H₄³⁺ as a butterfly: a lower bound from the local energy of a combination of Slater functions

An electron moves around these fixed nuclei, with positions (x, y, z) in bohr:
  1: charge 1 at (0, 0.6, −0.27)
  2: charge 1 at (0, −0.6, −0.27)
  3: charge 1 at (0.9, 0, 0.27)
  4: charge 1 at (−0.9, 0, 0.27)
E is the ground-state energy. In atomic units, without the constant repulsion between the nuclei, H = −∇²/2 + V, where V is the sum over the nuclei of −(charge)/(distance from the nucleus). Write Δ for ∇².
A variational calculation with many Gaussians gives E ≈ −3.1445 (computed). The task is to prove a lower bound without a basis set.

Terms that are alike share a coefficient, and are written as sums:
  Σ is over all the nuclei
  Σ_A is over nuclei 1 and 2
  Σ_B is over nuclei 3 and 4
  Σ_K is over the pair (1, 2), 1.2 apart
  Σ_L is over the pairs (1, 3), (1, 4), (2, 3) and (2, 4), 1.2 apart
  Σ_T is over the triples (1, 2, 3) and (1, 2, 4)
Inside a sum, a, b and d are the electron's distances from the first, second and third nucleus. So |∇a| = 1 and Δa = 2/a, and c = ∇a·∇b is the cosine of the angle between the directions to the two nuclei. Also r² = x² + y² + z².

For a positive function P, which may have cusps but no kink across a surface, the local energy of φ = P is
  W = Hφ/φ = V − ΔP/(2P).
For any state ψ, integration by parts gives ⟨ψ|H − W|ψ⟩ = ∫|∇ψ − ψ∇φ/φ|²/2 ≥ 0, so E ≥ inf W (Barta's inequality). If P is a linear combination of fixed functions, W ≥ a given bound is one linear constraint on the coefficients for each point, so the best bound comes from linear programs, and needs no integrals. Only a few constraints are active. Adding a multiple of f to P changes W at the rate ((V − W)f − Δf/2)/P. The sum of these rates, weighted by the active constraints' Lagrange multipliers, is the rate at which the best bound starts to change, so it gives the coefficient's sign. The exception is an f that outgrows P far away, as a negative coefficient would then make P negative. Limits are for ε → 0⁺. Where W diverges, the constraint is that its leading coefficient is not negative, and the rates are those of that coefficient. The rates use the printed coefficients. Multipliers and optimized values are only computed. The multipliers add up to 1, apart from those where W diverges, and negligible ones are left out. “Proved” means that P > 0 and W ≥ the bound were verified for all configurations by interval arithmetic on boxes, with 1/r as a coordinate far away, and with each pole bounded through its coefficient. Proved bounds are rounded down, and the gaps and their percentages come from the bounds and E as printed.

Far away, W tends to −k²/2 if P falls off as exp(−kr), so the bound can only approach E if k ≤ √(−2E) ≈ 2.51. Start with equal orbitals on all the nuclei, P = Σ(exp(−2.1a)). At a nucleus, W has a pole with coefficient 2.1/P minus the charge. For one nucleus of each kind:
  nucleus 1: P ≈ 1.238, coefficient 0.696
  nucleus 3: P ≈ 1.181, coefficient 0.778
No pole is negative, and E ≥ −4.53 is proved, which leaves a gap of 1.4 to the computed E. W is lowest at (0, 0, 0), 0.66 from nuclei 1 and 2, which is constraint (1).

Each new term comes from a scan of simple ones, with exponents and constants sized from the variational calculation. Every candidate in turn is added, with all the coefficients roughly optimized, and is set aside if that fails or makes them very large. One of the rest is picked by how close its bound comes to the computed E, with a penalty for a long formula. The other candidates shown are sampled afterwards, favouring those that gain, but leaving out any that beat it or nearly tie. Pairs of the candidates shown are tried too, though some may be skipped. A pair is kept only if it looks clearly better than those tried that include the term picked and have no tiny coefficient. The search also tries dropping a term that it added earlier. These tries are reported only when they are adopted.

Round 1. About 80 candidates are tried for a term βf, including these:
  f = Σ_A(a exp(−3a)), Δf = Σ_A((2/a − 12 + 9a) exp(−3a)).
  f = Σ_L((a² − b²) exp(−3a)), Δf = Σ_L((−18a + 6b²/a + 9a² − 9b² + 12bc) exp(−3a)).
  f = Σ_A(exp(−3a)), Δf = Σ_A((9 − 6/a) exp(−3a)).
  f = exp(−3√(1 + r²)), Δf = (9r²/(1 + r²) + 3r²/((1 + r²)√(1 + r²)) − 9/√(1 + r²)) exp(−3√(1 + r²)).
  f = Σ_A(a exp(−6a)), Δf = Σ_A((2/a − 24 + 36a) exp(−6a)).
  f = z exp(−2.1√(2 + r²))/(2 + r²), Δf = (−10.5z/((2 + r²)√(2 + r²)) − 10z/(2 + r²)² + 4.41r²z/(2 + r²)² + 10.5r²z/((2 + r²)²√(2 + r²)) + 8r²z/(2 + r²)³) exp(−2.1√(2 + r²)).
With all the coefficients optimized again:
  f | rate at (1) | best β | bound
  Σ_A(a exp(−3a)) | 0.39 | 0.83 | −4.28
  Σ_L((a² − b²) exp(−3a)) | 3.5 | 0.14 | −4.06
  Σ_A(exp(−3a)) | −0.21 | −0.44 | −4.41
  exp(−3√(1 + r²)) | 0.25 | 23 | −3.49
  Σ_A(a exp(−6a)) | −0.088 | −1.8 | −4.36
  z exp(−2.1√(2 + r²))/(2 + r²) | 0 | no gain (meaning under about 1% of what is left to gain)
Keep exp(−3√(1 + r²)), so that P = Σ(exp(−2.1a)) + β exp(−3√(1 + r²)).
With β = 20, E ≥ −3.5 is proved, which leaves a gap of 0.36.

Round 2. About 80 candidates are tried for a term γf, including these:
  f = Σ_L(exp(−1.05a − 1.05b)), Δf = Σ_L((−2.1/a − 2.1/b + 2.205(1 + c)) exp(−1.05a − 1.05b)).
  f = Σ_A(exp(−2.1a)/(3 + a)), Δf = Σ_A((−4.2/(a(3 + a)) + 4.41/(3 + a) − 2/(a(3 + a)²) + 4.2/(3 + a)² + 2/(3 + a)³) exp(−2.1a)).
  f = Σ_T(abd exp(−0.7a − 0.7b − 0.7d)). It outgrows P far away, so γ ≥ 0.
  f = Σ_A(a² exp(−6a)), Δf = Σ_A((6 − 36a + 36a²) exp(−6a)).
  f = Σ_K((a + b) exp(−1.05a − 1.05b)), Δf = Σ_K((2/a − 2.1(a + b)/a + 2/b − 2.1(a + b)/b − 4.2(1 + c) + 2.205(1 + c)(a + b)) exp(−1.05a − 1.05b)). It outgrows P far away, so γ ≥ 0.
  f = Σ_L((a − b) exp(−2.1a)), Δf = Σ_L((2/a − 4.2(a − b)/a − 2/b + 4.2(c − 1) + 4.41(a − b)) exp(−2.1a)).
  f = Σ_B(a² exp(−2.1a)), Δf = Σ_B((6 − 12.6a + 4.41a²) exp(−2.1a)). It outgrows P far away, so γ ≥ 0.
With all the coefficients optimized again:
  f | best γ | bound
  Σ_L(exp(−1.05a − 1.05b)) | 0.66 | −3.36
  Σ_A(exp(−2.1a)/(3 + a)) | −0.29 | −3.48
  Σ_T(abd exp(−0.7a − 0.7b − 0.7d)) | no gain
  Σ_A(a² exp(−6a)) | −1.8 | −3.47
  Σ_K((a + b) exp(−1.05a − 1.05b)) | no gain
  Σ_L((a − b) exp(−2.1a)) | 0.10 | −3.45
  Σ_B(a² exp(−2.1a)) | no gain
Keep Σ_L(exp(−1.05a − 1.05b)), so that P = Σ(exp(−2.1a)) + β exp(−3√(1 + r²)) + γ Σ_L(exp(−1.05a − 1.05b)).
With γ = 0.7 and β = 16, E ≥ −3.37 is proved, which leaves a gap of 0.23.
At the optimum, the active constraints are:
  (1) (0.5, 0, −0.9), 1.0 from nuclei 1 and 2: multiplier 0.73
  (2) (0, 0.36, −0.31), 0.24 from nucleus 1: multiplier 0.27

Round 3. About 80 candidates are tried for a term δf, including these:
  f = z² exp(−3√(1 + r²)), Δf = (2 + 9r²z²/(1 + r²) + 3r²z²/((1 + r²)√(1 + r²)) − 21z²/√(1 + r²)) exp(−3√(1 + r²)).
  f = Σ_K(exp(−1.05a − 1.05b)/(a + b)), Δf = Σ_K((−2.1/(a(a + b)) − 2.1/(b(a + b)) + 2.205(1 + c)/(a + b) − 2/(a(a + b)²) − 2/(b(a + b)²) + 4.2(1 + c)/(a + b)² + 4(1 + c)/(a + b)³) exp(−1.05a − 1.05b)).
  f = Σ_L((b² − a²) exp(−3b)), Δf = Σ_L((6a²/b − 18b − 9a² + 12ac + 9b²) exp(−3b)).
  f = Σ_A(a² exp(−6a)).
  f = Σ_L(exp(−1.68a − 0.42b)), Δf = Σ_L((−3.36/a − 0.84/b + 0.1764(17 + 8c)) exp(−1.68a − 0.42b)).
  f = Σ_A(a exp(−2.1a)), Δf = Σ_A((2/a − 8.4 + 4.41a) exp(−2.1a)). It outgrows P far away, so δ ≥ 0.
  f = Σ_K(exp(−1.05a − 1.05b)), Δf = Σ_K((−2.1/a − 2.1/b + 2.205(1 + c)) exp(−1.05a − 1.05b)).
With all the coefficients optimized again:
  f | rates at (1), (2) | weighted sum | best δ | bound
  z² exp(−3√(1 + r²)) | 0.047, −0.0097 | 0.032 | 0.49 | −3.359
  Σ_K(exp(−1.05a − 1.05b)/(a + b)) | −0.024, 0.71 | 0.17 | 0.42 | −3.354
  Σ_L((b² − a²) exp(−3b)) | 0.24, 0.12 | 0.21 | 0.083 | −3.355
  Σ_A(a² exp(−6a)) | −0.019, 0.0033 | −0.013 | −0.34 | −3.361
  Σ_L(exp(−1.68a − 0.42b)) | 0.034, 0.60 | 0.19 | 0.41 | −3.329
  Σ_A(a exp(−2.1a)) | 0.32, −0.56 | 0.082 | no gain
  Σ_K(exp(−1.05a − 1.05b)) | 0.11, 0.26 | 0.15 | 1.4 | −3.265
Keep Σ_K(exp(−1.05a − 1.05b)), so that P = Σ(exp(−2.1a)) + β exp(−3√(1 + r²)) + γ Σ_L(exp(−1.05a − 1.05b)) + δ Σ_K(exp(−1.05a − 1.05b)).
With δ = 1.4, γ = 1.8 and β = 17, E ≥ −3.266 is proved, which leaves a gap of 0.12.
At the optimum, the active constraints are:
  (1) (0.5, 0, 0.8), 0.66 from nucleus 3: multiplier 0.49
  (2) (0, 0, 1.2), 1.3 from nuclei 3 and 4: multiplier 0.37
  (3) (0, 0.4, −0.5), 0.30 from nucleus 1: multiplier 0.14

Round 4. So far k = 2.1. Try other values in P = Σ(exp(−ka)) + β exp(−3√(1 + r²)) + γ Σ_L(exp(−0.5ka − 0.5kb)) + δ Σ_K(exp(−0.5ka − 0.5kb)), optimizing the coefficients for each:
  k = 1.8: −3.574
  k = 2: −3.313
  k = 2.1: −3.265
  k = 2.3: −3.424
  k = 2.5: −3.673
So k stays at 2.1.

Round 5. About 80 candidates are tried for a term ηf, including these:
  f = Σ_L(ab exp(−1.05a − 1.05b)), Δf = Σ_L((2a/b + 2b/a − 2.1a(2 + c) − 2.1b(2 + c) + 2c + 2.205ab(1 + c)) exp(−1.05a − 1.05b)). It outgrows P far away, so η ≥ 0.
  f = z² exp(−2.1√(1 + r²))/(1 + r²), Δf = (2/(1 + r²) − 14.7z²/((1 + r²)√(1 + r²)) − 14z²/(1 + r²)² + 4.41r²z²/(1 + r²)² + 10.5r²z²/((1 + r²)²√(1 + r²)) + 8r²z²/(1 + r²)³) exp(−2.1√(1 + r²)).
  f = Σ_K(exp(−3a − 3b)), Δf = Σ_K((−6/a − 6/b + 18 + 18c) exp(−3a − 3b)).
  f = z exp(−2.1√(1 + r²))/(1 + r²), Δf = (−10.5z/((1 + r²)√(1 + r²)) − 10z/(1 + r²)² + 4.41r²z/(1 + r²)² + 10.5r²z/((1 + r²)²√(1 + r²)) + 8r²z/(1 + r²)³) exp(−2.1√(1 + r²)).
With all the coefficients optimized again:
  f | rates at (1), (2), (3) | weighted sum | best η | bound
  Σ_L(ab exp(−1.05a − 1.05b)) | 0.12, 0.65, −0.50 | 0.23 | 0.018 | −3.261
  z² exp(−2.1√(1 + r²))/(1 + r²) | 0.043, 0.090, 0.010 | 0.056 | 1.2 | −3.241
  Σ_K(exp(−3a − 3b)) | −0.0026, −0.0011, 0.038 | 0.0036 | no gain
  z exp(−2.1√(1 + r²))/(1 + r²) | 0.037, 0.039, −0.029 | 0.029 | 0.62 | −3.256
Keep z² exp(−2.1√(1 + r²))/(1 + r²), so that P = Σ(exp(−2.1a)) + β exp(−3√(1 + r²)) + γ Σ_L(exp(−1.05a − 1.05b)) + δ Σ_K(exp(−1.05a − 1.05b)) + ηz² exp(−2.1√(1 + r²))/(1 + r²).
With η = 1.2, δ = 1.4, γ = 1.9 and β = 13, E ≥ −3.244 is proved, which leaves a gap of 0.10.

In all, P = Σ(exp(−2.1a)) + 13 exp(−3√(1 + r²)) + 1.9 Σ_L(exp(−1.05a − 1.05b)) + 1.4 Σ_K(exp(−1.05a − 1.05b)) + 1.2z² exp(−2.1√(1 + r²))/(1 + r²)
gives E ≥ −3.244. The gap is 3.2% of the binding energy, −E.